N-representability conditions along a potential curve: starting from one C–C σ bond and one C–H σ bond of the molecule CC1(O)CC1 with its C1–H8 bond stretched to 1.25 Å

We compare three geometries.
A. The molecule C₄H₈O (SMILES CC1(O)CC1, with its heavy atoms numbered from the left), with its C1–H8 bond stretched from 1.09 to 1.25 Å. Bond lengths in Å: C1–C2 1.51.
B. The molecule C₄H₈O, with its C1–H8 bond stretched from 1.09 to 1.65 Å. Bond lengths in Å: C1–C2 1.51.
C. The molecule C₄H₈O, with its C1–H8 bond stretched from 1.09 to 2.30 Å. Bond lengths in Å: C1–C2 1.51.

We keep 4 electrons in 4 atom-centred combinations of RHF/6-31G orbitals, and freeze the other 36. They are 1 = sp(C1→C2), 2 = sp(C2→C1), 3 = sp(C1→H8), 4 = s(H8).

H = Σ h_pq E_pq + ½ Σ (pq|rs)(E_pq E_rs − δ_qr E_ps), where E_pq = a_p†a_q + b_p†b_q, and a and b annihilate up and down electrons. Our bounds are for this finite model, defined by these rounded integrals, with h_pq = h_qp, (pq|rs) = (qp|rs) = (rs|pq) and all others zero. Repulsion integrals under 2 were replaced by their mean field. All energies are in millihartree. H leaves out the nuclear repulsion and the frozen electrons' energy, which change with the geometry, so only the gaps can be compared between geometries. Each integral is given at A/B/C.
h11 = −1851/−1769/−1676, h22 = −1604/−1562/−1505, h33 = −1839/−1694/−1534, h44 = −1434/−1306/−1128, h12 = −476/−480/−482, h13 = −134/−112/−76, h14 = −48/−22/−2, h23 = −45/−17/10, h24 = −27/−13/−1, h34 = −306/−150/−45
(11|11) = 777/783/788, (11|22) = 497/498/499, (11|33) = 628/600/575, (11|44) = 344/288/227, (22|22) = 833/833/832, (22|33) = 372/364/357, (22|44) = 250/223/187, (33|33) = 749/676/607, (33|44) = 445/363/274, (44|44) = 777/694/615
(12|12) = 14/14/14, (13|13) = 65/61/57, (14|14) = 4/2/0, (23|23) = 4/4/4, (34|34) = 12/9/7
(11|12) = 17/18/19, (11|13) = 24/16/7, (11|14) = 15/7/0, (11|23) = 3/0/0, (11|24) = −3/−2/−2, (11|34) = −23/−26/−26, (22|12) = 17/16/16, (22|13) = 20/11/2, (22|14) = 11/6/2, (22|23) = −22/−24/−24, (22|24) = −7/−8/−7, (22|34) = −7/−9/−11, (33|12) = −6/−4/−2, (33|13) = 31/28/22, (33|14) = 7/3/0, (33|23) = 16/14/11, (33|34) = −6/−14/−17, (44|13) = 25/21/15, (44|14) = −12/−5/0, (44|23) = 12/10/6, (44|24) = 0/2/3, (44|34) = 13/−3/−11
(12|13) = 5/3/0, (12|23) = −2/−2/−2, (13|14) = −5/−5/−5, (13|23) = −2/0/0, (13|24) = 0/2/2, (13|34) = 5/3/2

We want one set of conditions that bounds the energy E of the lowest singlet well at all three geometries. Which are needed where? The variational 2-RDM (two-electron reduced density matrix) lower bound, or bootstrap, is a semidefinite program. Its unknowns are the one- and two-body moments (expectation values), and it minimizes ⟨H⟩ under conditions that the true state meets. The moments that it finds, the minimizer, need not be those of any state. They can be taken real, and averaged over spin rotations. We start with the sum rules ⟨N⟩ = 4, ⟨E_pq N⟩ = 4⟨E_pq⟩ and ⟨S²⟩ = 0, and with ⟨O†O⟩ ≥ 0 for every O that removes two electrons (the P condition), adds two (Q) or moves one (G). At each step we try further conditions, going on to larger ones, up to a limit, if none gains much. We shortlist them by their results, and from that list keep the cheapest that lowers the largest gap at least half as much as the best.

For orbital 1, say, α1 = a1†a1, β1 = b1†b1, α1′ = 1 − α1, n1 = E11, m1 = 2 − n1, q1 = n1 − 1, S1 is its spin, and s1 projects on single occupation. Numbers are computed in floating point unless they are called proved. Proved bounds are rounded outwards. Unproved energies and gains can be off by 1 in their last digit, as we round them so that they add up. Working uses the printed numbers, an expectation value given without working uses the unrounded moments, and a 0 may be a small number rounded.

The upper bounds come from trial states. Their main configurations are given as the number of electrons in each orbital, with their weights rounded down.
At A, the lowest singlet eigenvector is at −5515.154, with 1111 35.6%, 1120 13.4%, 0211 13.3%, 2011 12.2%, 1102 9.0%, 0220 5.7%.
At B, the lowest singlet eigenvector is at −5056.345, with 1111 40.2%, 0211 14.9%, 2011 13.8%, 1120 8.9%, 1102 8.8%, 0220 3.8%.
At C, the lowest singlet eigenvector is at −4614.488, with 1111 47.7%, 0211 17.9%, 2011 16.2%, 1102 6.5%, 1120 3.6%, 2002 2.9%.

Step 1. P, Q and G leave gaps of 0.985, 1.158 and 1.573.

We look at A. We show a few of the moments, rounded, in units of 10⁻⁴. We mostly pick ones that differ a lot from the trial state's, or that a test below depends on.
moment | meaning | trial state | minimizer
S1·S3 | spin correlation of sp(C1→C2) and sp(C1→H8) | 109 | 136
S1·S4 | spin correlation of sp(C1→C2) and s(H8) | −114 | −136
S2·S3 | spin correlation of sp(C2→C1) and sp(C1→H8) | −114 | −136
S2·S4 | spin correlation of sp(C2→C1) and s(H8) | 108 | 136
E31² | a pair from sp(C1→C2) to sp(C1→H8) | −64 | −114
E21E31 | electrons from sp(C1→C2) to sp(C2→C1) and from sp(C1→C2) to sp(C1→H8) | 57 | 7
E31E42 | electrons from sp(C1→C2) to sp(C1→H8) and from sp(C2→C1) to s(H8) | 86 | 161
Against the trial state, the minimizer changes the terms of H that move no electrons by −1.89. Among the others, it saves most on moving a pair from sp(C1→C2) to sp(C1→H8) (−0.33).

To find the numbered tests, we scan thousands of simple inequalities at the minimizer, and pick a few that it breaks, favouring short ones with a large estimated gain.

Erdahl's T1 condition is ⟨O†O + OO†⟩ ≥ 0 for any sum O of products of three annihilators. The three-body terms cancel.
(1) This tests the amplitude for moving two electrons from sp(C1→C2) and sp(C2→C1) to sp(C1→H8) and s(H8) with the T1 operators u = a1a2b3, v = a3b3a4 and w = b1a2a3, writing (u,v) for ⟨u†v + vu†⟩.
(u,u) = ⟨α1α2β3 + α1′α2′β3′⟩ = ⟨¼ + ¼ q1q2 + ¼ q1q3 + ¼ q2q3 + ⅓ S1·S2 − ⅓ S1·S3 − ⅓ S2·S3⟩ = 0
(v,v) = ⟨α3β3α4 + α3′β3′α4′⟩ = ⟨½ − ½ s3 + ½ q3q4⟩ = 0
(w,w) = ⟨β1α2α3 + β1′α2′α3′⟩ = ⟨¼ + ¼ q1q2 + ¼ q1q3 + ¼ q2q3 − ⅓ S1·S2 − ⅓ S1·S3 + ⅓ S2·S3⟩ = 2828
(u,v) = ⟨−a3†a4†a2a1⟩ = ⟨−⅙ E31E42 + ⅙ E41E32⟩ = 0
(u,w) = ⟨−a1†b3†b1a3⟩ = ⟨⅔ S1·S3⟩ = 91
(v,w) = ⟨a4†b3†b1a2⟩ = ⟨⅓ E31E42 + ⅙ E41E32⟩ = 81
For O = 20u + 12v − w, (O,O) = 400(0) + 144(0) + 2828 + 480(0) − 40(91) − 24(81) = −2756, which is impossible. The trial state gives 1290.

We look at B.
moment | meaning | trial state | minimizer
S1·S2 | spin correlation of sp(C1→C2) and sp(C2→C1) | −4344 | −4370
S1·S3 | spin correlation of sp(C1→C2) and sp(C1→H8) | 129 | 185
S2·S4 | spin correlation of sp(C2→C1) and s(H8) | 123 | 182
E31² | a pair from sp(C1→C2) to sp(C1→H8) | −43 | −95
E31E41 | electrons from sp(C1→C2) to sp(C1→H8) and from sp(C1→C2) to s(H8) | 14 | 72
Against the trial state, the minimizer changes the terms of H that move no electrons by −2.19. Among the others, it saves most on moving a pair from sp(C1→C2) to sp(C1→H8) (−0.31).

(2) This tests the spins and occupations of sp(C1→C2), sp(C2→C1) and sp(C1→H8) with the T1 operators u = a1a2b3, v = b2a3a4 and w = b1a2a3.
(u,u) = ⟨α1α2β3 + α1′α2′β3′⟩ = ⟨¼ + ¼ q1q2 + ¼ q1q3 + ¼ q2q3 + ⅓ S1·S2 − ⅓ S1·S3 − ⅓ S2·S3⟩ = 0
(v,v) = ⟨β2α3α4 + β2′α3′α4′⟩ = ⟨¼ + ¼ q2q3 + ¼ q2q4 + ¼ q3q4 − ⅓ S2·S3 − ⅓ S2·S4 + ⅓ S3·S4⟩ = 3
(w,w) = ⟨β1α2α3 + β1′α2′α3′⟩ = ⟨¼ + ¼ q1q2 + ¼ q1q3 + ¼ q2q3 − ⅓ S1·S2 − ⅓ S1·S3 + ⅓ S2·S3⟩ = 2790
(u,v) = 0
(u,w) = ⟨−a1†b3†b1a3⟩ = ⟨⅔ S1·S3⟩ = 123
(v,w) = ⟨−a4†b2†b1a2⟩ = ⟨−⅙ E41 − ⅙ E41q2 − ⅓ E21E42⟩ = 78
For O = 20u + 10v − w, (O,O) = 400(0) + 100(3) + 2790 + 400(0) − 40(123) − 20(78) = −3390, which is impossible. The trial state gives 159.

We look at C.
moment | meaning | trial state | minimizer
s4 | s(H8) singly occupied | 8217 | 8229
S1·S3 | spin correlation of sp(C1→C2) and sp(C1→H8) | 173 | 277
S2·S4 | spin correlation of sp(C2→C1) and s(H8) | 161 | 265
E21² | a pair from sp(C1→C2) to sp(C2→C1) | 4155 | 4123
E31E41 | electrons from sp(C1→C2) to sp(C1→H8) and from sp(C1→C2) to s(H8) | 34 | 303
Against the trial state, the minimizer changes the terms of H that move no electrons by −3.17. Among the others, it saves most on moving two electrons from sp(C1→C2) to sp(C1→H8) and s(H8) (−0.27).

T2 is like T1, but for products of a creator followed by two annihilators.
(3) This tests the amplitude for moving two electrons from sp(C2→C1) and sp(C1→H8) to sp(C1→C2) and s(H8) with the T2 operators u = E24a4, v = E13a4 and w = E13a3.
(u,u) = ⟨½ − ½ s4 − ½ q2q4⟩ = 975
(v,v) = ⟨½ − ½ q1q3 − ½ q1q4 + ½ q3q4 − 2 S1·S3⟩ = 3570
(w,w) = ⟨½ − ½ s3 − ½ q1q3⟩ = 994
(u,v) = ⟨½ E42E13⟩ = −1879
(u,w) = 0
(v,w) = ⟨−½ E43m3 − ½ E43q1 − ½ E13E41⟩ = −272
For O = 19u + 10v + 3w, (O,O) = 361(975) + 100(3570) + 9(994) + 380(−1879) + 114(0) + 60(−272) = −12419, which is impossible. The trial state gives 4649.

(4) This tests the amplitude for moving an electron from sp(C2→C1) to sp(C1→H8) with the T1 operators u = b1a3a4, v = a1a2b4 and w = a1b3a4.
(u,u) = ⟨β1α3α4 + β1′α3′α4′⟩ = ⟨¼ + ¼ q1q3 + ¼ q1q4 + ¼ q3q4 − ⅓ S1·S3 − ⅓ S1·S4 + ⅓ S3·S4⟩ = 3
(v,v) = ⟨α1α2β4 + α1′α2′β4′⟩ = ⟨¼ + ¼ q1q2 + ¼ q1q4 + ¼ q2q4 + ⅓ S1·S2 − ⅓ S1·S4 − ⅓ S2·S4⟩ = 11
(w,w) = ⟨α1β3α4 + α1′β3′α4′⟩ = ⟨¼ + ¼ q1q3 + ¼ q1q4 + ¼ q3q4 − ⅓ S1·S3 + ⅓ S1·S4 − ⅓ S3·S4⟩ = 3918
(u,v) = 0
(u,w) = ⟨−a1†b3†b1a3⟩ = ⟨⅔ S1·S3⟩ = 185
(v,w) = ⟨−a4†b3†b4a2⟩ = ⟨−⅙ E32 − ⅙ E32q4 − ⅓ E42E34⟩ = 182
For O = 16u + 10v − w, (O,O) = 256(3) + 100(11) + 3918 + 320(0) − 32(185) − 20(182) = −3774, which is impossible. The trial state gives 933. Mixing in 3774/4707 ≈ 80% of the trial state would repair it, so alone it can close at most that much of the gap.

Braces limit O to some orbitals. Three sets in braces give the orbitals for each of O's three factors. Doublet or quartet limits O to that spin.
A condition's cost is its number of Lagrange multipliers: one for an equation or inequality, and r(r + 1)/2 for each spin block with r rows, which makes 424 for P, Q and G. Its gain is the rise in the bound when we add it and solve again.
To search for good orbitals for a type of condition, we estimate the gains of many choices at one geometry, solve with up to three of the most promising, and list the best at that geometry. Other candidates may just take the orbitals of a numbered test. In all we solve with 18 conditions, and list 11.
condition | cost | gain at A | gain at B | gain at C | largest gap
(4) alone | 1 | 0.000 | 0.413 | 0.461 | 1.112
quartet T2 on {2,3}†{3}{4} | 3 | 0.004 | 0.023 | 0.114 | 1.459
(4) with any coefficients | 6 | 0.200 | 0.461 | 0.465 | 1.108
T1 on {2}{3}{1,4} | 13 | 0.350 | 0.547 | 0.932 | 0.641
T1 on {3}{1,3}{2,4} | 24 | 0.506 | 0.468 | 0.751 | 0.822
(1) for every choice of orbitals | 24 | 0.345 | 0.118 | 0.023 | 1.550
(2) for every choice of orbitals | 24 | 0.102 | 0.527 | 0.691 | 0.883
T1 on {1,2,3} | 37 | 0.307 | 0.503 | 0.998 | 0.678
T2 on {1,2}†{3,4}{3,4} | 39 | 0.269 | 0.329 | 0.595 | 0.978
T2 on {1,2} | 39 | 0.001 | 0.000 | 0.000 | 1.573
quartet T2 on {1,2,4} | 45 | 0.472 | 0.631 | 1.041 | 0.532
We keep T1 on {2}{3}{1,4}, and the gaps become 0.635, 0.611 and 0.641.

Step 2. The largest gap is at C.
moment | meaning | trial state | minimizer
q3q4 | excess electrons in sp(C1→H8) times excess electrons in s(H8) | −1780 | −1785
S2·S3 | spin correlation of sp(C2→C1) and sp(C1→H8) | −184 | −232
S2·S4 | spin correlation of sp(C2→C1) and s(H8) | 161 | 207
E31² | a pair from sp(C1→C2) to sp(C1→H8) | −19 | −74
E32² | a pair from sp(C2→C1) to sp(C1→H8) | −28 | −75

(5) This tests the amplitude for moving an electron from sp(C1→C2) to s(H8) with the T1 operators u = a1a2b2, v = a3b3a4 and w = a1a3b3.
(u,u) = ⟨α1α2β2 + α1′α2′β2′⟩ = ⟨½ − ½ s2 + ½ q1q2⟩ = 5000 − ½(5819) + ½(−4173) = 4
(v,v) = ⟨α3β3α4 + α3′β3′α4′⟩ = ⟨½ − ½ s3 + ½ q3q4⟩ = 5000 − ½(8193) + ½(−1785) = 11
(w,w) = ⟨α1α3β3 + α1′α3′β3′⟩ = ⟨½ − ½ s3 + ½ q1q3⟩ = 5000 − ½(8193) + ½(−201) = 803
(u,v) = 0
(u,w) = ⟨a3†b3†b2a2⟩ = ⟨½ E32²⟩ = ½(−75) = −37.5
(v,w) = ⟨−a4†a1 + a4†a1α3 + a4†a1β3⟩ = ⟨½ E41q3⟩ = ½(−166) = −83
For O = 7u + 7v + w, (O,O) = 49(4) + 49(11) + 803 + 98(0) + 14(−37.5) + 14(−83) = −149, which is impossible. The trial state gives 176.

We solve with 13 conditions, and list 6.
condition | cost | gain at A | gain at B | gain at C | largest gap
(5) with any coefficients | 6 | 0.063 | 0.122 | 0.016 | 0.625
(5) for every choice of orbitals | 24 | 0.000 | 0.000 | 0.015 | 0.635
doublet T2 on {3,4}†{1,2}{1,2} | 36 | 0.066 | 0.016 | 0.011 | 0.630
T1 on {1,2,4} | 37 | 0.131 | 0.142 | 0.094 | 0.547
quartet T2 on {1,2,4}†{1,4}{3,4} | 45 | 0.263 | 0.226 | 0.244 | 0.397
quartet T2 on {1,2,3} | 45 | 0.120 | 0.092 | 0.100 | 0.541
We keep quartet T2 on {1,2,4}†{1,4}{3,4}, and the gaps become 0.372, 0.385 and 0.397.

Step 3. The largest gap is at C. The unit is now 10⁻⁵.
moment | meaning | trial state | minimizer
q1q3 | excess electrons in sp(C1→C2) times excess electrons in sp(C1→H8) | −1729 | −2018
S1·S3 | spin correlation of sp(C1→C2) and sp(C1→H8) | 1732 | 1869
S1·S4 | spin correlation of sp(C1→C2) and s(H8) | −1884 | −2032
S2·S4 | spin correlation of sp(C2→C1) and s(H8) | 1609 | 1755
E43 | an electron from sp(C1→H8) to s(H8) | 75426 | 75471

(6) This tests the amplitude for moving an electron from sp(C2→C1) to sp(C1→H8) with the T1 operators u = a1a2b3, v = a1a2b2 and w = b1a2a3.
(u,u) = ⟨α1α2β3 + α1′α2′β3′⟩ = ⟨¼ + ¼ q1q2 + ¼ q1q3 + ¼ q2q3 + ⅓ S1·S2 − ⅓ S1·S3 − ⅓ S2·S3⟩ = 78
(v,v) = ⟨α1α2β2 + α1′α2′β2′⟩ = ⟨½ − ½ s2 + ½ q1q2⟩ = 51
(w,w) = ⟨β1α2α3 + β1′α2′α3′⟩ = ⟨¼ + ¼ q1q2 + ¼ q1q3 + ¼ q2q3 − ⅓ S1·S2 − ⅓ S1·S3 + ⅓ S2·S3⟩ = 27680
(u,v) = ⟨−b3†b2 + b3†b2α1 + b3†b2α2⟩ = ⟨⅓ E32 − ½ E32m2 + ⅓ E32q1 + ⅙ E12E31⟩ = −8
(u,w) = ⟨−a1†b3†b1a3⟩ = ⟨⅔ S1·S3⟩ = 1246
(v,w) = ⟨−a3†b1†b2a1⟩ = ⟨−⅙ E32 − ⅙ E32q1 − ⅓ E12E31⟩ = −892
For O = 14u − 13v − w, (O,O) = 196(78) + 169(51) + 27680 − 364(−8) − 28(1246) + 26(−892) = −3581, which is impossible. The trial state gives 6333.

We solve with 13 conditions, and list 7.
condition | cost | gain at A | gain at B | gain at C | largest gap
(6) with any coefficients | 6 | 0.000 | 0.008 | 0.002 | 0.395
T1 on {1}{2}{2,3} | 7 | 0.000 | 0.008 | 0.002 | 0.395
T1 on {2,3,4} | 37 | 0.045 | 0.021 | 0.032 | 0.365
T2 on {1,2} | 39 | 0.000 | 0.000 | 0.000 | 0.397
T2 on {1,2,3}†{3,4}{3,4} | 84 | 0.009 | 0.017 | 0.076 | 0.368
all of T1 | 220 | 0.344 | 0.341 | 0.344 | 0.053
quartet T2 | 300 | 0.344 | 0.341 | 0.344 | 0.053
We keep all of T1, and the gaps become 0.028, 0.044 and 0.053.

T2′ extends T2 by letting each of its two squares add its own single annihilators, on any of the same orbitals, to O.
The non-parallelity error, the largest gap less the smallest, has gone from 0.588 to 0.025. For comparison, P, Q and G would leave 0.000, 0.000 and 0.000 with all of T2′ at a cost of 2928.

For the conditions that we kept, the Lagrange multipliers write H as a constant plus terms with nonnegative expectation values (a sum-of-squares certificate, too long to print). Rounding them and the trial states, checking in exact arithmetic and rounding the result outwards proves −5515.182 ≤ E(A) ≤ −5515.153, −5056.390 ≤ E(B) ≤ −5056.345 and −4614.542 ≤ E(C) ≤ −4614.488.
Evaluating the certificate in the trial state shows where the remaining gap at C is, rounded so as to add up: 0.002 in P, 0.023 in Q, 0.022 in G and 0.006 in all of T1. The other conditions have under 0.001 each.